¹¹²Ba in the d5/2–g7/2 shell model with a contact force

¹¹²Ba is modelled as six protons and six neutrons outside an inert ¹⁰⁰Sn core, in the finite basis of the orbits 1d5/2 and 0g7/2 at ε = 0 and 0.2 MeV. They interact only through the contact force −C b³ δ(r₁ − r₂), for oscillator orbitals of length b, with C = 80 MeV for pairs of isospin 0 and 50 MeV for isospin 1. Bound the ground-state energy E, the lowest of 630,613 levels.

Bounds are rounded outwards (lower ones down, upper ones up). Gaps come from the printed numbers, and each set of other percentages is rounded to sum to 100%, counting any unlisted rest.

Diagonal elements of the interaction V, in MeV:
d5/2–d5/2, J = 0…5: −1.75, −1.52, −0.40, −0.85, −0.17, −1.33
d5/2–g7/2, J = 1…6: −2.15, −0.78, −0.52, −0.53, −0.22, −0.68 (T = 0) and 0, −0.06, 0, −0.14, 0, −0.37 (T = 1)
g7/2–g7/2, J = 0…7: −1.91, −1.60, −0.46, −0.76, −0.22, −0.72, −0.11, −1.25
Between J = 0 pairs in d5/2, g7/2, V ≈ [−1.75, −0.91; −0.91, −1.91].

Average over all determinants of protons (d5/2)⁶, neutrons (d5/2)⁶. Pair counts times means of the unrounded V, isospin 0 then 1, are 21·(−1.198827) + 45·(−0.349658) for d5/2–d5/2. With Σε = 0, this centroid gives E ≤ −40.90.

H is the sum over 66 pairs of V + (ε₁ + ε₂)/11, whose lowest eigenvalues, with their (J, T), are at least −2.764 (1, 0), −2.723 (0, 1), −1.767 (1, 0) and −1.351 (5, 0). So E ≥ 66·(−2.764) ≥ −182.43. By Yang's bound one pair state holds at most 12·18/(2·28) = 27/7 pairs, so filling the multiplets gives E ≥ (81/7)·(−2.764) + (81/7)·(−2.723) + (81/7)·(−1.767) + (219/7)·(−1.351) ≥ −126.21.

Minimizing ⟨H⟩ over two-body density matrices that obey necessary conditions gives a lower bound. Coupled to good angular momentum, the matrix has 43 entries. D, Q and G require ⟨O†O⟩ ≥ 0 for O = aa, a†a† and a†a, and T1 and T2 require ⟨O†O + OO†⟩ ≥ 0 for a†a†a† and a†a†a, in blocks labelled by the rank and isospin of O. Where a row's optimum clearly violates a block not yet imposed, one is named.
conditions | blocks, largest size | E ≥ | gap | violated eigenvalue | time
D | 14, 3 | −182.41 | 12535% | G(0, 1): −4.3 | 10 ms
DQ | 28, 3 | −182.41 | 12535% | G(0, 1): −4.3 | 20 ms
DG | 30, 4 | −46.61 | 410% | T2(3/2, 1/2): −0.27 | 30 ms
DQG | 44, 4 | −46.61 | 410% | T2(3/2, 1/2): −0.27 | 40 ms
+T1 | 63, 17 | −45.83 | 340% | T2(7/2, 1/2): −0.17 | 0.1 s
+T2 | 84, 49 | −42.45 | 38% | – | 0.7 s
From above, Hartree–Fock (0.1 s) gives −40.90 and diagonalization (630,613 states, 36 s) gives −42.02. So −42.45 ≤ E ≤ −42.02 MeV, with the lower bound from the +T2 row, whose own certificate isn't printed. Gaps to that upper bound are shares of 1.12 MeV, the trial state's gain below the centroid.

In the trial state, the DQG certificate's squares make up its gap of 4.59 MeV (G 81%, D 19%). Of its 16 G blocks, these matter most. Listed, from unrounded values, are the lowest eigenvalue at the DQ optimum, the MeV lost if the block is dropped, its squares' value in the trial state, and the main transitions in its leading square.
block | eigenvalue | loss | value | transitions
(0, 1) | −4.32 | 23 | 0.17 | 56% g7/2→g7/2, 44% d5/2→d5/2
(3, 0) | −4.15 | 5.9 | 0.20 | 68% g7/2→g7/2, 26% d5/2→d5/2
(1, 1) | −1.88 | 5.9 | 1.34 | 47% g7/2→g7/2, 22% g7/2→d5/2, 22% d5/2→d5/2
(1, 0) | −4.28 | 5.1 | 0.27 | 66% g7/2→g7/2, 32% d5/2→d5/2
(5, 0) | −4.08 | 4.1 | 0.90 | 52% g7/2→g7/2, 32% g7/2→d5/2, 15% d5/2→g7/2
(2, 1) | −4.22 | 0.56 | 0.20 | 63% g7/2→g7/2, 34% d5/2→d5/2
(6, 0) | −1.54 | 0.43 | 0.58 | 65% g7/2→d5/2, 35% d5/2→g7/2
(3, 1) | −1.76 | 0.079 | 0.03 | 56% g7/2→g7/2, 43% d5/2→d5/2

The orbits' occupations (uncertified), and the number of pairs in the fullest J = 0 isotriplet, with I the total spin:
optimum | d5/2 | g7/2 | pairs | ⟨I²⟩
DQ | 4.62 | 7.38 | <0.001 | −1434.5
DQG | 6.81 | 5.19 | 3.92 | 0.0
+T1 | 6.95 | 5.05 | 3.43 | 0.0
+T2 | 10.78 | 1.22 | 3.14 | 1.7
Hartree–Fock | 12.00 | 0 | 3.00 | 0
diagonalization | 11.45 | 0.55 | 3.09 | 0

With ⟨H⟩ ≤ −42.01 (just above the upper bound) added, the last rung proves that the lowest state has, on average, 8.74 to 11.79 nucleons in d5/2 and 0.21 to 3.26 in g7/2. So d5/2 holds at least 0.21 fewer than the 12 of simple filling.